Exactly solvable pieces for the spin-1 Heisenberg model on the stacked honeycomb lattice, J = (1/4, −1)

Spins 1 sit on the infinite stacked honeycomb lattice (identical layers directly above each other). Its 3D cell has two sites (A1, A2), and A2(−1,0,0) is A2 shifted by (−1,0,0) cells. Each cell's five bonds form two symmetry classes:
class 1, J₁ = 1/4: A1–A2, A1–A2(−1,0,0), A1–A2(0,−1,0) (in a layer, making sheets)
class 2, J₂ = −1: A1–A1(0,0,1), A2–A2(0,0,1) (between layers, making chains)
H = Σ J Sᵢ·Sⱼ counts each bond once, with ħ = 1. Bound the ground-state energy per site, e.

Decimal bounds are rounded outwards (lower ones down, upper ones up). Gaps and percentages come from the printed numbers.

Let cₖ be the mean of ⟨S·S⟩ over class k. The classes have 3/2 and 1 bonds per site, so e = (3/8)c₁ − c₂. An operator inequality on a small piece, averaged over its symmetry copies, constrains c₁ and c₂ in any state. Minimizing e under such constraints gives a lower bound. A piece's sites are numbered as listed, and a sum of spins shares its letter with its quantum number.

Single bonds allow −2 ≤ c₁, c₂ ≤ 1, so e ≥ −7/4, with the optimum c = (−2, 1).

Stars.
(a) On the three-arm star {A1, A2, A2(−1,0,0), A2(0,−1,0)}, K = S₂+S₃+S₄ and T = S₁+K give S₁·K = (1/2)T(T+1) − (1/2)K(K+1) − 1, with minimum −4 at (K, T) = (3, 2) (next −3 at (2, 1), then −2 at (1, 0)). Its three bonds of class 1 give 3c₁ ≥ −4, which the last optimum's −6 violates.
By c₂ ≤ 1 and (a), e = (−c₂) + (1/8)(3c₁) ≥ −1 − 1/2 = −3/2, now at c = (−4/3, 1).

Complete multipartite pieces gain nothing, as c = (−4/3, 1) still satisfies the one inequality kept for these pieces: 2c₁ + 2c₂ ≥ −6, from equal weights on the square {A1, A2(0,0,1), A2, A1(0,0,1)} (opposite corners first).

Trial states give upper bounds.
Put A2 down and A1 up in every cell. Then 3 of 3 and 0 of 2 bonds are antiparallel, so c = (−1, 1) and e ≤ −11/8 = −1.375.
On each antiparallel bond, with i up and j down, now apply exp(−2iθ SˣᵢSʸⱼ), and write s = sin θ, u = cos θ. These gates commute, and a partner of spin S shortens a site's mean spin by u^(2S). Summing 2S over a site's partners gives m = 6. With g = uᵐ⁻¹, a gated bond's ⟨S·S⟩ is multiplied by gᵢgⱼ + s(gᵢ + gⱼ), and any other's by u^(2S) for each partner that its ends don't share:
  c₁ = −u¹⁰ − 2su⁵
  c₂ = u¹²
At s = 0.05, c ≈ (−1.0869, 0.9851) and e ≤ −1.3926.

Each row keeps the pieces above it, except in the last column. Gaps run from the exact fractions above to the −1.3926 of the gated state, relative to its magnitude.
pieces added | inequalities kept for these pieces (the strongest for each left side) | e ≥ | gap | e ≥ from these and single bonds
single bonds | 4 | −1.7500 | 26% | −1.7500
stars | 7 | −1.5000 | 7.7% | −1.5000
complete multipartite pieces | 1 | −1.5000 | 7.7% | −1.7500
Of the inequalities kept in all rows together, six aren't printed above, as no bound in the table needs them.

So −1.5000 ≤ e ≤ −1.3926. The gated state leaves slack 0.0149 in c₂ ≤ 1 and 0.7393 in (a). Multiplied by 1 and 1/8, that is 14% and 86% of the gap of 0.1074. With e ≤ −1.3926, single bonds and the lettered inequalities force −1.334 ≤ c₁ ≤ −1.046; c₂ ≥ 0.892. Separable pairs have c₁ ≥ −1, so there are entangled bonds in class 1.